Testing six moments of four fermion modes

The c are fermion operators, and n = c†c. Does any state have these means?
  (a) ⟨n₁⟩ = 0.9, ⟨n₂⟩ = 0.2, ⟨n₃⟩ = 0.5, ⟨n₂n₃⟩ = 0.1, ⟨n₂c†₁c₄⟩ = −0.4, ⟨n₃c†₁c₄⟩ = −0.5
  (b) ⟨n₁⟩ = 0.78, ⟨n₂⟩ = 0.92, ⟨n₃⟩ = 0.22, ⟨n₂n₃⟩ = 0.12, ⟨n₂c†₁c₄⟩ = 0.46, ⟨n₃c†₁c₄⟩ = −0.34
  (c) ⟨n₁⟩ = 0.44, ⟨n₂⟩ = 0.56, ⟨n₃⟩ = 0.76, ⟨n₂n₃⟩ = 0.52, ⟨n₂c†₁c₄⟩ = 0.28, ⟨n₃c†₁c₄⟩ = −0.08
  (d) ⟨n₁⟩ = 0.5, ⟨n₂⟩ = 0.9, ⟨n₃⟩ = 0.15, ⟨n₂n₃⟩ = 0.1, ⟨n₂c†₁c₄⟩ = −0.45, ⟨n₃c†₁c₄⟩ = 0.2

(a) For A = x₁·n₁c₄ + x₂·n₂c₁ + x₃·n₃c₁ with real x, every state has ⟨A†A + AA†⟩ = xᵀMx ≥ 0 (the T2 condition). Here Mᵢⱼ is the real part of ⟨Oᵢ†Oⱼ + OⱼOᵢ†⟩, for the operators O in A. The given means are real, so the adjoint of each operator has the same mean:
  M₁₁ = ⟨n₁⟩; M₁₂ = −⟨n₂c†₁c₄⟩; M₁₃ = −⟨n₃c†₁c₄⟩
  M₂₂ = ⟨n₂⟩; M₂₃ = ⟨n₂n₃⟩
  M₃₃ = ⟨n₃⟩
With the given numbers, M = [[0.9, 0.4, 0.5], [0.4, 0.2, 0.1], [0.5, 0.1, 0.5]]. No principal 2 × 2 minor is negative. Completing squares,
  10xᵀMx = (1/2)(4x₁ + 2x₂ + x₃)² + (x₁ + 3x₃)² − (9/2)x₃².

The squared forms are independent, so a negative coefficient makes xᵀMx negative for some x, and no state has these means. For example, A = 2n₁c₄ − 3n₂c₁ − n₃c₁ demands 4⟨n₁⟩ + 9⟨n₂⟩ + ⟨n₃⟩ + 6⟨n₂n₃⟩ + 12⟨n₂c†₁c₄⟩ + 4⟨n₃c†₁c₄⟩ ≥ 0, but 4·0.9 + 9·0.2 + 0.5 + 6·0.1 + 12·(−0.4) + 4·(−0.5) = −0.3.

(b) With the given numbers, M = [[0.78, −0.46, 0.34], [−0.46, 0.92, 0.12], [0.34, 0.12, 0.22]]. Completing squares,
  50xᵀMx = (1/11)(17x₁ + 6x₂ + 11x₃)² + (5/308)(28x₁ − 71x₂)² − (1095/28)x₂².

No state has these means: A = n₁c₄ + n₂c₁ − 2n₃c₁ demands ⟨n₁⟩ + ⟨n₂⟩ + 4⟨n₃⟩ − 4⟨n₂n₃⟩ − 2⟨n₂c†₁c₄⟩ + 4⟨n₃c†₁c₄⟩ ≥ 0, but 0.78 + 0.92 + 4·0.22 − 4·0.12 − 2·0.46 + 4·(−0.34) = −0.18.

(c) With the given numbers, M = [[0.44, −0.28, 0.08], [−0.28, 0.56, 0.52], [0.08, 0.52, 0.76]]. Completing squares,
  25xᵀMx = (1/11)(11x₁ − 7x₂ + 2x₃)² + (1/1155)(105x₂ + 157x₃)² − (284/105)x₃².

No state has these means: A = 2n₁c₄ + 3n₂c₁ − 2n₃c₁ demands 4⟨n₁⟩ + 9⟨n₂⟩ + 4⟨n₃⟩ − 12⟨n₂n₃⟩ − 12⟨n₂c†₁c₄⟩ + 8⟨n₃c†₁c₄⟩ ≥ 0, but 4·0.44 + 9·0.56 + 4·0.76 − 12·0.52 − 12·0.28 + 8·(−0.08) = −0.4.

(d) With the given numbers, M = [[0.5, 0.45, −0.2], [0.45, 0.9, 0.1], [−0.2, 0.1, 0.15]]. Completing squares,
  20xᵀMx = (1/3)(−4x₁ + 2x₂ + 3x₃)² + (7/6)(2x₁ + 5x₂)² − (25/2)x₂².

No state has these means: A = n₁c₄ − n₂c₁ + 2n₃c₁ demands ⟨n₁⟩ + ⟨n₂⟩ + 4⟨n₃⟩ − 4⟨n₂n₃⟩ + 2⟨n₂c†₁c₄⟩ − 4⟨n₃c†₁c₄⟩ ≥ 0, but 0.5 + 0.9 + 4·0.15 − 4·0.1 + 2·(−0.45) − 4·0.2 = −0.1.